A Bose mixture of 4 + 2 particles with masses 1 and 3

In the 3D continuum (ħ = 1), 4 bosons A of mass 1 and 2 bosons B of mass 3 attract through −g/r, with g = 1 for AA, 1 for BB and 4 for AB. Bound the lowest energy E at zero total momentum.

Final and intermediate bounds are rounded outwards (lower ones down, upper ones up). Gaps come from the printed bounds.

1. Sharing the kinetic energy. Give like pairs k = (pᵢ − pⱼ)/2, and unlike ones, with i in A, k = xpᵢ − ypⱼ, where x + y = 1. Each k is conjugate to its pair's separation, so if the kinetic energy is Σ ak², H is a sum of hydrogen atoms, each at least −g²/(4a). Let S and S′ be each species' sum of p², and ±Q its total momentum. Then Σ k² is (4S − Q²)/4 over AA, (2S′ − Q²)/4 over BB, and 2x²S + 4y²S′ + 2xyQ² over AB. Matching the kinetic energy fixes the three a. The best x below comes from a scan.
x = 3/4: 0.2(4S − Q²)/4 + 0.2(2S′ − Q²)/4 + (4/15)(9S/8 + S′/4 + 3Q²/8) = S/2 + S′/6,
so E ≥ −(6·1²/0.2 + 1²/0.2 + 8·4²/(4/15))/4 = −515/4 ≥ −128.8.
x = 0.8: (7/54)(4S − Q²)/4 + (13/54)(2S′ − Q²)/4 + (125/432)(1.28S + 0.16S′ + 0.32Q²) = S/2 + S′/6,
so E ≥ −(6·1²/(7/54) + 1²/(13/54) + 8·4²/(125/432))/4 ≥ −123.3.

2. Local energy. For ψ > 0, E is at least the least Hψ/ψ (Barta). Take a product of e^(−cr) over pairs, with c = μg and μ the reduced mass. Every 1/r cancels, each pair leaves −c²/(2μ), and each angle leaves −w cos θ, with w the product of the corner's two c over its mass. Maximize each triangle's three angles together. With unit vectors eᵢ along the opposite sides, taken round the triangle, Σ wᵢ cos θᵢ = w₁w₂w₃(Σ 1/wᵢ² − |Σ eᵢ/wᵢ|²)/2. Drop the square, unless one 1/w outweighs the other two: then the maximum is on a line, the two larger w less the smallest. Here c = 1/2 for AA, 3/2 for BB and 3 for AB, and the pairs leave −6·(1/4) − 3/4 − 8·6 = −201/4.
Four triangles AAA: w = 1/4, 1/4, 1/4 give at most 3·(1/4)/2 = 0.375
Twelve triangles AAB: w = 3/2, 3/2, 3 give at most (3·(3/2)/(3/2) + 3·(3/2)/(3/2) + (3/2)·(3/2)/3)/2 = 3.375
Four triangles ABB: w = 9, 3/2, 3/2 give at most (9·(3/2)/(3/2) + 9·(3/2)/(3/2) + (3/2)·(3/2)/9)/2 = 9.125
So E ≥ −201/4 − 4·0.375 − 12·3.375 − 4·9.125 = −515/4 ≥ −128.8.

3. Product states. Any state bounds E from above, by −V²/(4T) after the best dilation, where V is its attraction and T its kinetic energy less the centre of mass's. N particles of mass m add N(1/m − 1/10)⟨p²⟩/2 to T. Clouds from e^(−ar) and e^(−br) have ⟨1/r₁₂⟩ = ab(a² + 3ab + b²)/(a + b)³, which is 5a/8 at a = b. For e^(−ar²/2) and e^(−br²/2) it's 2√(ab/(π(a + b))). T is 1.8 of an A's ⟨p²⟩ plus 7/30 of a B's.
With A in e^(−5r) and B in e^(−9r), T = 1.8·25 + (7/30)·81 = 63.9 and V = 6·5·5/8 + 5·9/8 + 32·5·9·(5² + 3·5·9 + 9²)/14³ ≥ 150.84. So E ≤ −150.84²/(4·63.9) ≤ −89.0.
With A in e^(−3r²/2) and B in e^(−4r²), T = 1.5·(1.8·3 + (7/30)·8) = 10.9 and V = (2/√π)(6·√(3/2) + √4 + 32·√(24/11)) ≥ 63.883. So E ≤ −63.883²/(4·10.9) ≤ −93.6.

Result: −123.3 ≤ E ≤ −93.6. Relative to the trial state's total binding, 93.6, the gaps are 37.6% (shared kinetic energy at x = 3/4), 31.7% (shared kinetic energy at x = 0.8) and 37.6% (local energy). Alone, each species' energy is at least −N²(N − 1)mg²/16 (Hall–Post), or −3 − 3/4 in all, so mixing gains at least 89.8.

Second case. 4 bosons A of mass 1 and 2 bosons B of mass 3 attract through −g/r, with g = 4 for AA, 1 for BB and 2 for AB.

1. Sharing the kinetic energy.
x = 3/4: 0.2(4S − Q²)/4 + 0.2(2S′ − Q²)/4 + (4/15)(9S/8 + S′/4 + 3Q²/8) = S/2 + S′/6,
so E ≥ −(6·4²/0.2 + 1²/0.2 + 8·2²/(4/15))/4 = −605/4 ≥ −151.3.
x = 0.6: (17/49)(4S − Q²)/4 + (3/49)(2S′ − Q²)/4 + (125/588)(0.72S + 0.64S′ + 0.48Q²) = S/2 + S′/6,
so E ≥ −(6·4²/(17/49) + 1²/(3/49) + 8·2²/(125/588))/4 ≥ −110.9.

2. Local energy. Here c = 2 for AA, 3/2 for BB and 3/2 for AB, and the pairs leave −6·4 − 3/4 − 8·(3/2) = −147/4.
Four triangles AAA: w = 4, 4, 4 give at most 3·4/2 = 6
Twelve triangles AAB: w = 3, 3, 3/4 give at most 3 + 3 − 3/4 = 5.25
Four triangles ABB: w = 9/4, 3/4, 3/4 give at most ((9/4)·(3/4)/(3/4) + (9/4)·(3/4)/(3/4) + (3/4)·(3/4)/(9/4))/2 = 2.375
So E ≥ −147/4 − 4·6 − 12·5.25 − 4·2.375 = −533/4 ≥ −133.3.

3. Product states. T is 1.8 of an A's ⟨p²⟩ plus 7/30 of a B's.
With A in e^(−3r) and B in e^(−4r), T = 1.8·9 + (7/30)·16 = 299/15 and V = 24·5·3/8 + 5·4/8 + 16·3·4·(3² + 3·3·4 + 4²)/7³ ≥ 81.645. So E ≤ −81.645²/(4·(299/15)) ≤ −83.6.
With A in e^(−2r²) and B in e^(−7r²/2), T = 1.5·(1.8·4 + (7/30)·7) = 53/4 and V = (2/√π)(24·√2 + √(7/2) + 16·√(28/11)) ≥ 69.213. So E ≤ −69.213²/(4·(53/4)) ≤ −90.3.

Result: −110.9 ≤ E ≤ −90.3. Relative to the trial state's total binding, 90.3, the gaps are 67.6% (shared kinetic energy at x = 3/4), 22.8% (shared kinetic energy at x = 0.6) and 47.6% (local energy). Alone, each species' energy is at least −N²(N − 1)mg²/16 (Hall–Post), or −48 − 3/4 in all, so mixing gains at least 41.5.

Third case. 4 bosons A of mass 1 and 2 bosons B of mass 3 attract through −g/r, with g = 2 for AA, 3 for BB and 4 for AB.

1. Sharing the kinetic energy.
x = 3/4: 0.2(4S − Q²)/4 + 0.2(2S′ − Q²)/4 + (4/15)(9S/8 + S′/4 + 3Q²/8) = S/2 + S′/6,
so E ≥ −(6·2²/0.2 + 3²/0.2 + 8·4²/(4/15))/4 = −645/4 ≥ −161.3.

2. Local energy. Here c = 1 for AA, 9/2 for BB and 3 for AB, and the pairs leave −6 − 27/4 − 8·6 = −243/4.
Four triangles AAA: w = 1, 1, 1 give at most 3·1/2 = 1.5
Twelve triangles AAB: w = 3, 3, 3 give at most 3·3/2 = 4.5
Four triangles ABB: w = 9, 9/2, 9/2 give at most (9·(9/2)/(9/2) + 9·(9/2)/(9/2) + (9/2)·(9/2)/9)/2 ≤ 10.13
So E ≥ −243/4 − 4·1.5 − 12·4.5 − 4·10.13 ≥ −161.3.

3. Product states. T is 1.8 of an A's ⟨p²⟩ plus 7/30 of a B's.
With A in e^(−6r) and B in e^(−11r), T = 1.8·36 + (7/30)·121 = 2791/30 and V = 12·5·6/8 + 3·5·11/8 + 32·6·11·(6² + 3·6·11 + 11²)/17³ ≥ 218.23. So E ≤ −218.23²/(4·(2791/30)) ≤ −127.9.
With A in e^(−r²/2) and B in e^(−3r²/2), T = 1.5·(1.8 + (7/30)·3) = 15/4 and V = (2/√π)(12·√(1/2) + 3·√(3/2) + 32·√(3/4)) ≥ 44.991. So E ≤ −44.991²/(4·(15/4)) ≤ −134.9.

Result: −161.3 ≤ E ≤ −134.9. Relative to the trial state's total binding, 134.9, the gaps are 19.6% (shared kinetic energy at x = 3/4) and 19.6% (local energy). Alone, each species' energy is at least −N²(N − 1)mg²/16 (Hall–Post), or −12 − 27/4 in all, so mixing gains at least 116.1.